The ground-state spin of Mn₆ as a doubly bridged pair of triangles

All 6 sites are Mn³⁺ (s = 2). H = Σ J Sᵢ·Sⱼ over 8 bonds (model values, cm⁻¹):
J = 20 on 1–2, 1–3, 2–3, 2–5, 3–4, 4–5, 4–6, 5–6
Without diagonalizing, which total spin from 0 to 12 has the least energy E(S)? M is the total Sᶻ.

Bounds are rounded outwards (lower ones down, upper ones up). Differences and the percentage come from the printed bounds.

Lieb–Mattis fails on the loop 1–2–3–1, with its 3 antiferromagnetic bonds. A best collinear state turns 2, 4 down and frustrates 1–3, 5–6, for an energy −640 + 2×160 = −320 and |M| = 4. Others tie with it at |M| = 0.

S(A) sums the spins on the sites A, and a ⊗ b → c gives the sizes of two spins and of their sum. In a coupled state Sᵢ acts as gᵢS(A) (projection theorem), with g = 1 at first. Joining A to B adds the energy K times the product S(A)·S(B), where K = Σ J gᵢgⱼ over the bonds between them:
  S₄ with S₆, 2 ⊗ 2 → 2: product (6 − 6 − 6)/2 = −3, K = 20, energy −60; g scales by 1/2 and 1/2.
  S₁ with S₃, 2 ⊗ 2 → 2: product (6 − 6 − 6)/2 = −3, K = 20, energy −60; g scales by 1/2 and 1/2.
  S(1,3) with S₅, 2 ⊗ 2 → 4: product (20 − 6 − 6)/2 = 4, K = 0, energy 0; g scales by 1/2 and 1/2.
  S₂ with S(4,6), 2 ⊗ 2 → 4: product (20 − 6 − 6)/2 = 4, K = 0, energy 0; g scales by 1/2 and 1/2.
  S(1,3,5) with S(2,4,6), 4 ⊗ 4 → 0: product (0 − 20 − 20)/2 = −20, K = 4×20×(1/4)×(1/2) + 20×(1/4)×(1/4) + 20×(1/2)×(1/2) = 16.25, energy −325.
So min E ≤ −2×60 − 325 = −445, with S = 0. A matrix-product state certifies E(0) ≤ −506.26. Any sector with a lower bound above that is out.

Split H − 40M into solvable pieces, whose minima add up to a lower bound. M′ is a piece's own M:
  20 S₂·S₅ is least at 2 ⊗ 2 → 0: 20×(−6) = −120; likewise S₃·S₄
  10 S(1,2,3)² − 40M′ is least at spin 1: 10×2 − 40×1 = −20; likewise S(4,5,6)²
The pieces' fields total 40 on every site. Subtract the squares' s(s+1) terms, 360. The sum is −2×120 − 2×20 − 360 = −640, so at M = S, E(S) ≥ −640 + 40S. That reaches −506.26 at S ≈ 3.34, and excludes S ≥ 4.

A moment bound minimizes ⟨H⟩ requiring only ⟨O†O⟩ ≥ 0 for spin polynomials O of a given degree (at degree 3, scalars and vectors on connected sites), and that S² acts as S(S+1) in the moments used. Optimality adds two facts about a sector's lowest state: ⟨[H, Sᵢ·Sⱼ×Sₖ]⟩ = 0, and ⟨[O, [H, O]]⟩ ≥ 0 for O = Σ c Sᵢ·Sⱼ. Certified bounds on E(S) (costs are for S = 0), with a dash where one wasn't run:
S | multiplets | degree 1 (6 moments, <0.1 s) ≥ | degree 2 (45, <0.1 s) ≥ | + optimality (45, <0.1 s) ≥ | + degree 3 (157, 0.6 s) ≥ | trial ≤
0 | 65 | −600.01 | −517.82 | −514.72 | −506.55 | −506.26
1 | 180 | −590.01 | −508.15 | −505.24 | −497.62 | −496.21
2 | 260 | −570.01 | −488.19 | – | – | –
3 | 295 | −540.01 | −457.75 | – | – | –
The spins not listed are already excluded.

Degree 1 removes none; degree 2 removes S = 2 and 3; optimality removes S = 1. E(0) is enclosed to 0.29 cm⁻¹ (0.057% of 506.26). So the ground state has S = 0. The lowest level of another spin lies between −497.62 + 506.26 = 8.64 and −496.21 + 506.55 = 10.34 cm⁻¹ higher.

Uncertified, symmetrized ⟨Sᵢ·Sⱼ⟩ at S = 0 in the last relaxation (trial state in brackets), for one bond of each symmetry class: −2.96 (−2.94) on 1–2, −1.89 (−1.90) on 2–3, −4.86 (−4.87) on 2–5.